One hole at infinite repulsion on a graph of six sites and six bonds

Five electrons, at most one to a site, move with the hopping T for each spin, whose one-particle matrix is also called T. For this Hamiltonian H, enclose the lowest eigenvalue E₀, and compare it with the fully polarized states, for
  (a) T = (c₁†c₂ + c₂†c₃ + c₂†c₄ + c₃†c₅ + c₄†c₅ + c₄†c₆ + h.c.)
  (b) T = (c₁†c₂ + 2c₂†c₃ + 3c₂†c₄ + 2c₃†c₅ + 2c₄†c₅ + c₄†c₆ + h.c.)
  (c) T = (c₁†c₂ + c₂†c₃ + 3c₂†c₄ + 3c₃†c₅ + 3c₄†c₅ + 3c₄†c₆ + h.c.)
  (d) T = (c₁†c₂ + 3c₂†c₃ + 3c₂†c₄ + 3c₃†c₅ + 3c₄†c₅ + c₄†c₆ + h.c.)

Bounds are rounded outwards (lower ones down, upper ones up). Percentages come from the rounded numbers as printed.

(a) Split a state by the hole's site. Each hop maps one part unitarily onto another, so by Cauchy–Schwarz the energy is at least that of one particle whose amplitudes are the parts' norms, with every hopping negative (Nagaoka). For a positive vector, the least ratio of image to vector bounds that matrix from below. The negative hoppings map (9, 20, 16, 20, 16, 9) to (−20, −45, −36, −45, −36, −20), so E₀ ≥ −9/4 = −2.25.

Among polarized electrons the hole moves with −T. Here −T already has only negative hoppings, so a polarized state is a ground state. The amplitudes (2, 5, 4, 5, 4, 2) go to (−5, −11, −9, −11, −9, −5), and ⟨H⟩ = −202/90 = −101/45 ≤ −2.2444.

Hence −2.25 ≤ E₀ ≤ −2.2444, a gap of 0.25% of the trial energy's depth below the spectrum's mean (at 0). Numerically (uncertified) E₀ ≈ −2.24698, so the lower bound has 54% of the slack.

(b) The negative hoppings map (5, 23, 17, 23, 17, 5) to (−23, −108, −80, −108, −80, −23), so E₀ ≥ −80/17 ≥ −4.7059.

Here −T already has only negative hoppings, so a polarized state is a ground state. The amplitudes (1, 4, 3, 4, 3, 1) go to (−4, −19, −14, −19, −14, −4), and ⟨H⟩ = −244/52 = −61/13 ≤ −4.6923.

Hence −4.7059 ≤ E₀ ≤ −4.6923, a gap of 0.29% of the trial energy's depth below the spectrum's mean (at 0). Numerically E₀ ≈ −4.6964, so the lower bound has 70% of the slack.

(c) The negative hoppings map (3, 12, 10, 19, 15, 10) to (−12, −70, −57, −111, −87, −57), so E₀ ≥ −111/19 ≥ −5.8422.

Here −T already has only negative hoppings, so a polarized state is a ground state. The amplitudes (1, 5, 4, 8, 6, 4) go to (−5, −29, −23, −45, −36, −24), and ⟨H⟩ = −914/158 = −457/79 ≤ −5.7848.

Hence −5.8422 ≤ E₀ ≤ −5.7848, a gap of 0.99% of the trial energy's depth below the spectrum's mean (at 0). Numerically E₀ ≈ −5.7884, so the lower bound has 94% of the slack.

(d) The negative hoppings map (5, 25, 24, 25, 24, 5) to (−25, −152, −147, −152, −147, −25), so E₀ ≥ −49/8 = −6.125.

Here −T already has only negative hoppings, so a polarized state is a ground state. The amplitudes (1, 6, 6, 6, 6, 1) go to (−6, −37, −36, −37, −36, −6), and ⟨H⟩ = −888/146 = −444/73 ≤ −6.0821.

Hence −6.125 ≤ E₀ ≤ −6.0821, a gap of 0.71% of the trial energy's depth below the spectrum's mean (at 0). Numerically E₀ ≈ −6.0833, so the lower bound has 97% of the slack.